Covering a molecule with small reduced density matrices: 9 electrons in 9 orbitals of H₂N···H···AlH₂ with H1 2.30 Å from N and 1.56 Å from Al

The reacting complex H₂N···H···AlH₂, with H1 2.30 Å from N and 1.56 Å from Al, in a straight line. Bond lengths in Å: Al–H6, Al–H7 1.55. We keep 9 electrons in 9 localized ROHF/6-31G* orbitals of the doublet, and freeze the other 16. Filled in the mean field: 1 = σ(H1–Al), 2 = sp(N), 3 = σ(Al–H6), 4 = σ(Al–H7). Half filled: 5 = p(N). Empty: 6 = p(Al), 7 = σ*(Al–H6), 8 = σ*(Al–H7), 9 = σ*(H1–Al).

H = Σ h_pq E_pq + ½ Σ (pq|rs)(E_pq E_rs − δ_qr E_ps), where E_pq = a_p†a_q + b_p†b_q, and a and b annihilate up and down electrons. Our bounds are for this finite model, defined by these rounded integrals, with h_pq = h_qp, (pq|rs) = (qp|rs) = (rs|pq) and all others zero. Repulsion integrals under 12 were replaced by their mean field. All energies are in millihartree.
h11 = −2599, h22 = −2822, h33 = −2306, h44 = −2304, h55 = −2528, h66 = −1950, h77 = −1773, h88 = −1772, h99 = −1955, h12 = −33, h13 = −48, h14 = −48, h15 = 23, h17 = −62, h18 = −62, h19 = −105, h23 = 4, h24 = 5, h25 = 50, h28 = −12, h29 = 40, h34 = −47, h35 = −4, h37 = −7, h38 = −64, h39 = 51, h45 = −3, h47 = −64, h48 = −7, h49 = 52, h56 = −2, h57 = −5, h58 = −3, h59 = −46, h69 = −4, h78 = −39, h79 = 49, h89 = 50
(11|11) = 550, (11|22) = 220, (11|33) = 231, (11|44) = 231, (11|55) = 215, (11|66) = 279, (11|77) = 257, (11|88) = 257, (11|99) = 461, (22|22) = 758, (22|33) = 119, (22|44) = 117, (22|55) = 611, (22|66) = 137, (22|77) = 129, (22|88) = 129, (22|99) = 193, (33|33) = 554, (33|44) = 230, (33|55) = 116, (33|66) = 278, (33|77) = 456, (33|88) = 259, (33|99) = 255, (44|44) = 554, (44|55) = 117, (44|66) = 278, (44|77) = 259, (44|88) = 455, (44|99) = 256, (55|55) = 670, (55|66) = 134, (55|77) = 127, (55|88) = 127, (55|99) = 188, (66|66) = 312, (66|77) = 279, (66|88) = 279, (66|99) = 279, (77|77) = 418, (77|88) = 272, (77|99) = 268, (88|88) = 416, (88|99) = 269, (99|99) = 428
(16|16) = 20, (17|17) = 14, (18|18) = 14, (19|19) = 111, (25|25) = 77, (36|36) = 19, (37|37) = 108, (38|38) = 15, (39|39) = 14, (46|46) = 19, (47|47) = 15, (48|48) = 107, (49|49) = 14, (67|67) = 22, (68|68) = 22, (69|69) = 23, (78|78) = 21, (79|79) = 20, (89|89) = 20
(11|15) = 27, (11|19) = 108, (11|25) = −24, (11|37) = 28, (11|39) = −32, (11|48) = 28, (11|49) = −32, (11|78) = −31, (11|79) = −22, (11|89) = −22, (22|15) = −31, (22|19) = 38, (22|28) = 12, (22|29) = −23, (22|59) = 23, (33|15) = 12, (33|17) = 31, (33|19) = −29, (33|37) = −108, (33|39) = 12, (33|47) = 32, (33|48) = 29, (33|78) = 26, (33|79) = −29, (33|89) = 30, (44|15) = 12, (44|18) = 31, (44|19) = −29, (44|37) = 29, (44|38) = 32, (44|48) = −108, (44|49) = 13, (44|78) = 27, (44|79) = 30, (44|89) = −30, (55|15) = −34, (55|19) = 36, (55|29) = −17, (55|59) = 27, (66|15) = 14, (66|19) = −25, (66|37) = 25, (66|48) = 25, (77|15) = 13, (77|17) = 20, (77|19) = −25, (77|37) = −84, (77|47) = 21, (77|48) = 24, (77|78) = 17, (77|79) = −19, (77|89) = 13, (88|15) = 13, (88|18) = 19, (88|19) = −25, (88|37) = 24, (88|38) = 21, (88|48) = −84, (88|78) = 18, (88|79) = 13, (88|89) = −19, (99|15) = 21, (99|19) = 91, (99|25) = −20, (99|37) = 24, (99|39) = −22, (99|48) = 24, (99|49) = −23, (99|78) = −15, (99|79) = −15, (99|89) = −15
(16|69) = −19, (17|79) = −12, (18|89) = −12, (36|67) = 18, (37|38) = 12, (37|39) = −13, (38|78) = 12, (46|68) = 18, (47|48) = 12, (47|78) = 12, (48|49) = −14

We want to raise a lower bound on the energy E of the lowest doublet by treating small clusters of orbitals exactly. Which clusters should they be, and how much does it matter that they agree where they overlap? The variational 2-RDM (two-electron reduced density matrix) lower bound, or bootstrap, is a semidefinite program. Its unknowns are the one- and two-body moments (expectation values), and it minimizes ⟨H⟩ under conditions that the true state meets. The moments that it finds, the minimizer, need not be those of any state. They can be taken real, and averaged over spin rotations. For an open shell, averaging over rotations makes the program smaller but the bound weaker. We start with the sum rules ⟨N⟩ = 9, ⟨E_pq N⟩ = 9⟨E_pq⟩ and ⟨S²⟩ = ¾, and with ⟨O†O⟩ ≥ 0 for every O that removes two electrons (the P condition), adds two (Q) or moves one (G). At each step we try several further conditions, and keep the cheapest that gains at least three quarters as much as the best.

For orbital 1, say, α1 = a1†a1, β1 = b1†b1, α1′ = 1 − α1, n1 = E11, m1 = 2 − n1, S1 is its spin, and z1 and s1 project on zero and single occupation. A configuration lists the number of electrons in each orbital. The upper bound comes from a truncated configuration-interaction (CI) trial state, here CISD (up to two electrons moved from 222210000), at −13574.729. Its main configurations, with their weights rounded down, are 222210000 97.0%, 022210002 0.88%, 220210200 0.84%, 222010020 0.82%, 022212000 0.03%, 222010011 0.03%. We build several such states with the help of full CI, which is affordable here, and pick one with a small error. Full CI also guides the search, by showing how much is left to gain. Numbers are computed in floating point unless they are called proved. Proved bounds are rounded outwards. Unproved energies and gains can be off by 1 in their last digit, as we round them so that they add up. Working uses the printed numbers, an expectation value given without working uses the unrounded moments, and a 0 may be a small number rounded.

Step 1. P, Q and G give −13579.105, which leaves a gap of 4.376. We show a few of the moments, rounded, in units of 10⁻⁴. We mostly pick ones that differ a lot from the trial state's, or that a test below depends on.
moment | meaning | trial state | minimizer
z1 | σ(H1–Al) empty | 94 | 126
m1m3 | holes in σ(H1–Al) times holes in σ(Al–H6) | 1 | 189
m1m4 | holes in σ(H1–Al) times holes in σ(Al–H7) | 1 | 185
S1·S5 | spin correlation of σ(H1–Al) and p(N) | 0 | −154
S4·S5 | spin correlation of σ(Al–H7) and p(N) | 0 | 48
E73² | a pair from σ(Al–H6) to σ*(Al–H6) | −1807 | −1978
E91² | a pair from σ(H1–Al) to σ*(H1–Al) | −1852 | −2054
Against the trial state, the minimizer changes the terms of H that move no electrons by +9.26. Among the others, it saves most on moving a pair from σ(H1–Al) to σ*(H1–Al) (−2.24), then a pair from σ(Al–H6) to σ*(Al–H6) (−1.84), then a pair from σ(Al–H7) to σ*(Al–H7) (−1.80).

Erdahl's T1 condition is ⟨O†O + OO†⟩ ≥ 0 for any sum O of products of three annihilators. The three-body terms cancel. T2 is like T1, but for products of a creator followed by two annihilators. The negative eigenvalues of the whole T1 matrix, over spin orbitals, add up to −2011 in those units, with most weight on products of the orbitals 159 (15%), 357 (6%), 458 (6%) and 478 (4%). Those of T2 add up to −9611, led by 1†15 (4%), 5†19 (3%), 1†37 (2%) and 1†48 (2%).

To find the numbered tests, we scan thousands of simple inequalities at the minimizer, and pick a few that it breaks, favouring short ones with a large estimated gain.

(1) The spin of p(N) can couple to σ(H1–Al) only while that holds one electron, and S1·S5 is −¾ in a singlet and ¼ in a triplet. So S1·S5 ≥ −¾ s1.
⟨¾ s1 + S1·S5⟩ = ¾(12) + (−154) = −145, which is impossible. The trial state gives 1.8.

We can ask that a few orbitals have a positive reduced density matrix, with only the electron numbers and spins that the other orbitals can complete. Its higher moments are new unknowns, shared with any other condition on those orbitals.
A condition's cost is its number of Lagrange multipliers: one for an equation or inequality, and r(r + 1)/2 for each spin block with r rows, which makes 10044 for P, Q and G. Its least eigenvalue is that of its matrix at the current minimizer, in the moments' units, with a row for each distinct product of operators. Its gain is the rise in the bound when we add it and solve again. A density matrix has a row for each allowed state. Higher moments are chosen to make the least eigenvalue as large as possible, even where kept conditions share them.
We rank the small sets of orbitals by an estimate of their gain, and try the leading ones and a few others.
condition | cost | least eigenvalue | gain
density matrix of {1,5} | 15 | −24 | 0.180
density matrix of {1,2,6} | 105 | 0.01 | 0.000
density matrix of {1,5,8} | 105 | −6.1 | 0.184
density matrix of {1,5,9} | 105 | −6.1 | 0.273
density matrix of {7,8,9} | 105 | −2.0 | 0.337
We keep the density matrix of {7,8,9}, and the gap falls to 4.039.

T2′ extends T2 by letting each of its two squares add its own single annihilators, on any of the same orbitals, to O. Braces limit O to some orbitals. Doublet or quartet limits O to that spin. Occupation probabilities are only the diagonal of a density matrix: each pattern of up and down electrons on the orbitals gets a nonnegative probability. Three-positivity is ⟨O†O⟩ ≥ 0 for every O with terms of degree one and three, with the three-body moments as new unknowns.
How much of that density matrix was needed? Each of these follows from it, and is tried in its place.
condition | cost | least eigenvalue | gain | part of its gain
occupation probabilities of {7,8,9} | 36 | 0.11 | 0.000 | 0%
T1 on {7,8,9} | 37 | 9731 | 0.000 | 0%
quartet T2 on {7,8,9} | 45 | −20 | 0.302 | 90%
density matrices of {7,8}, {7,9} and {8,9} | 45 | −1.8 | 0.045 | 13%
T2′ on {7,8,9} | 606 | −24 | 0.302 | 90%
T1 on {7,8,9} plus T2′ on {7,8,9} | 643 | – | 0.302 | 90%
three-positivity on {7,8,9} | 1094 | −12 | 0.325 | 96%

Step 2.
moment | meaning | trial state | minimizer
z4 | σ(Al–H7) empty | 94 | 121
m1m3 | holes in σ(H1–Al) times holes in σ(Al–H6) | 1 | 200
S1·S5 | spin correlation of σ(H1–Al) and p(N) | 0 | −153
S4·S5 | spin correlation of σ(Al–H7) and p(N) | 0 | 48
E91² | a pair from σ(H1–Al) to σ*(H1–Al) | −1852 | −2028

(2) The spin of p(N) can couple to σ(Al–H7) only while that holds one electron. So S4·S5 ≤ ¼ s4.
⟨¼ s4 − S4·S5⟩ = ¼(11) − 48 ≈ −45, which is impossible. The trial state gives 0.8.

(3) X = α5 + α9 − α1′ takes integer values, so X(X − 1) ≥ 0.
⟨½X(X − 1)⟩ = ⟨α1′ − α1′α5 − α1′α9 + α5α9⟩ = 131 − 122 − 111 + 52 = −50, which is impossible. The trial state gives 5.5.

condition | cost | least eigenvalue | gain
density matrix of {1,5} | 15 | −24 | 0.197
density matrix of {4,5} | 15 | −23 | 0.022
density matrix of {1,3,5} | 105 | −6.0 | 0.216
density matrix of {1,5,7} | 105 | −6.1 | 0.206
density matrix of {1,5,9} | 105 | −6.0 | 0.294
density matrix of {4,5,6} | 105 | −5.7 | 0.022
We keep the density matrix of {1,5,9}, and the gap falls to 3.745.

Step 3.
moment | meaning | trial state | minimizer
m1m3 | holes in σ(H1–Al) times holes in σ(Al–H6) | 1 | 189
m3m4 | holes in σ(Al–H6) times holes in σ(Al–H7) | 1 | 197
m3n7 | holes in σ(Al–H6) times electrons in σ*(Al–H6) | 351 | 428
E73² | a pair from σ(Al–H6) to σ*(Al–H6) | −1807 | −1957
E91² | a pair from σ(H1–Al) to σ*(H1–Al) | −1852 | −2006

The negative eigenvalues of T1 add up to −1710, led by 357 (5%), 159 (5%), 378 (4%) and 379 (4%). Those of T2 add up to −9090, led by 1†37 (2%), 1†48 (2%), 3†19 (2%) and 3†48 (2%).

(4) This tests the amplitude for moving a pair from σ(H1–Al) to σ(Al–H6) with the T2 operators u = b1†a3a7, v = b1†a1a3 and w = b3†a1a7, writing (u,v) for ⟨u†v + vu†⟩.
(u,u) = ⟨β1′α3α7 + β1α3′α7′⟩ = ⟨α3′ − β1′α3′ + β1′α7 − α3′α7⟩ = 126 − 47 + 37 − 107 = 9
(v,v) = ⟨α1β1′α3 + α1′β1α3′⟩ = ⟨β1′ − α1′β1′ + α1′α3′ − β1′α3′⟩ = 127 − 121 + 47 − 47 = 6
(w,w) = ⟨α1β3′α7 + α1′β3α7′⟩ = ⟨α1′ − α1′β3′ − α1′α7 + β3′α7⟩ = 127 − 47 − 37 + 107 = 150
(u,v) = ⟨−a7†a1β1′ + a7†a1α3′⟩ = −(−1) + 6 = 7
(u,w) = ⟨−a3†b3†b1a1⟩ = −44
(v,w) = ⟨−a7†b1†b3a3⟩ = 0
For O = 3u − 2v + w, (O,O) = 9(9) + 4(6) + 150 − 12(7) + 6(−44) − 4(0) = −93, which is impossible. The trial state gives 160.

An independent density matrix keeps its higher moments to itself, which matters only if it has two or more orbitals in common with another.
condition | cost | least eigenvalue | gain if independent | gain
density matrix of {1,3,5} | 105 | −1.7 | 0.007 | 0.008
density matrix of {1,3,7} | 105 | −2.6 | – | 0.216
density matrix of {3,4,7} | 105 | −2.9 | – | 0.272
density matrix of {3,4,8} | 105 | −2.8 | – | 0.278
The last addition has cut the gain of the density matrix of {1,3,5} from 0.216 to 0.008. We keep the density matrix of {3,4,8}, and the gap falls to 3.467.

Step 4.
moment | meaning | trial state | minimizer
m1m3 | holes in σ(H1–Al) times holes in σ(Al–H6) | 1 | 172
m1m4 | holes in σ(H1–Al) times holes in σ(Al–H7) | 1 | 176
m4n8 | holes in σ(Al–H7) times electrons in σ*(Al–H7) | 346 | 413
E73² | a pair from σ(Al–H6) to σ*(Al–H6) | −1807 | −1947
E91² | a pair from σ(H1–Al) to σ*(H1–Al) | −1852 | −1999
Against the trial state, the minimizer changes the terms of H that move no electrons by +8.00. Among the others, it saves most on moving a pair from σ(H1–Al) to σ*(H1–Al) (−1.63), then a pair from σ(Al–H6) to σ*(Al–H6) (−1.51), then a pair from σ(Al–H7) to σ*(Al–H7) (−1.41).

(5) This tests the amplitude for moving a pair from σ(H1–Al) to σ(Al–H7) with the T2 operators u = b1†a4a8, v = b1†a1a4 and w = b4†a1a8.
(u,u) = ⟨β1′α4α8 + β1α4′α8′⟩ = ⟨α4′ − β1′α4′ + β1′α8 − α4′α8⟩ = 124 − 44 + 32 − 104 = 8
(v,v) = ⟨α1β1′α4 + α1′β1α4′⟩ = ⟨β1′ − α1′β1′ + α1′α4′ − β1′α4′⟩ = 127 − 120 + 44 − 44 = 7
(w,w) = ⟨α1β4′α8 + α1′β4α8′⟩ = ⟨α1′ − α1′β4′ − α1′α8 + β4′α8⟩ = 127 − 44 − 32 + 103 = 154
(u,v) = ⟨−a8†a1β1′ + a8†a1α4′⟩ = −(−1) + 8 = 9
(u,w) = ⟨−a4†b4†b1a1⟩ = −43
(v,w) = ⟨−a8†b1†b4a4⟩ = −1
For O = 4u − 3v + w, (O,O) = 16(8) + 9(7) + 154 − 24(9) + 8(−43) − 6(−1) = −209, which is impossible. The trial state gives 194.

condition | cost | least eigenvalue | gain if independent | gain
density matrix of {1,3,4} | 105 | −0.57 | 0.040 | 0.045
density matrix of {1,3,7} | 105 | −2.2 | – | 0.202
density matrix of {1,3,9} | 105 | −2.5 | 0.214 | 0.220
density matrix of {1,4,8} | 105 | −2.2 | 0.183 | 0.184
density matrix of {1,4,9} | 105 | −2.6 | 0.247 | 0.255
density matrix of {3,4,7} | 105 | −0.75 | 0.111 | 0.118
We keep the density matrix of {1,4,9}, and the gap falls to 3.212.

Step 5.
moment | meaning | trial state | minimizer
m1m3 | holes in σ(H1–Al) times holes in σ(Al–H6) | 1 | 193
m3n9 | holes in σ(Al–H6) times electrons in σ*(H1–Al) | 10 | 163
E73² | a pair from σ(Al–H6) to σ*(Al–H6) | −1807 | −1943
E91² | a pair from σ(H1–Al) to σ*(H1–Al) | −1852 | −1988
E93m1 | an electron from σ(Al–H6) to σ*(H1–Al), times holes in σ(H1–Al) | 0 | −36

The negative eigenvalues of T1 add up to −1302, led by 159 (5%), 357 (5%), 379 (4%) and 179 (4%). Those of T2 add up to −6582, led by 1†37 (2%), 3†19 (2%), 1†15 (2%) and 5†19 (2%).

(6) This tests the amplitude for moving a pair from σ(H1–Al) to σ(Al–H6) with the T2 operators u = b3†a1a9, v = b9†a1a9 and w = b1†a3a9.
(u,u) = ⟨α1β3′α9 + α1′β3α9′⟩ = ⟨α1′ − α1′β3′ − α1′α9 + β3′α9⟩ = 125 − 49 − 107 + 41 = 10
(v,v) = ⟨α1α9β9′ + α1′α9′β9⟩ = ⟨α9 − α1′α9 + α1′β9 − α9β9⟩ = 111 − 107 + 107 − 105 = 6
(w,w) = ⟨β1′α3α9 + β1α3′α9′⟩ = ⟨α3′ − β1′α3′ + β1′α9 − α3′α9⟩ = 124 − 49 + 107 − 41 = 141
(u,v) = ⟨b9†b3α1′ − b9†b3α9⟩ = −9 − 1 = −10
(u,w) = ⟨−a3†b3†b1a1⟩ = −43
(v,w) = ⟨−a3†b9†b1a1⟩ = 3
For O = 4u + 3v + w, (O,O) = 16(10) + 9(6) + 141 + 24(−10) + 8(−43) + 6(3) = −211, which is impossible. The trial state gives 209.

condition | cost | least eigenvalue | gain if independent | gain
density matrix of {1,3,7} | 105 | −2.8 | – | 0.270
density matrix of {1,3,9} | 105 | −3.2 | 0.328 | 0.330
density matrix of {1,7,8} | 105 | −1.2 | 0.040 | 0.050
density matrix of {2,4,9} | 105 | 0.01 | 0.000 | 0.000
The last addition has raised the gain of the density matrix of {1,3,7} from 0.202 to 0.270. We keep the density matrix of {1,3,9}, and the gap falls to 2.882.

These five additions cost 525. Leaving out each addition in turn would lose 0.180, 0.278, 0.244, 0.365 and 0.330. For comparison, P, Q and G would leave 1.494 with all of T1 at a cost of 32490, or 0.751 with all of T2′ at a cost of 332028.

For the member of the multiplet with Sz = S, which S₊ annihilates, instead of the average over rotations, P, Q and G alone would cost 29151 and leave an energy gap of 3.961.

For the conditions that we kept, the Lagrange multipliers write H as a constant plus terms with nonnegative expectation values (a sum-of-squares certificate, too long to print). Rounding them and the trial state, checking in exact arithmetic and rounding the result outwards proves −13577.612 ≤ E ≤ −13574.728.
Evaluating the certificate in the trial state shows where the remaining gap is, rounded so as to add up: 0.496 in P, 0.589 in Q, 1.052 in G, 0.041 in the density matrix of {7,8,9}, 0.102 in the density matrix of {1,5,9}, 0.216 in the density matrix of {3,4,8}, 0.205 in the density matrix of {1,4,9} and 0.181 in the density matrix of {1,3,9}. Full CI gives −13575.453, so 0.724 of the gap is the trial state's own error.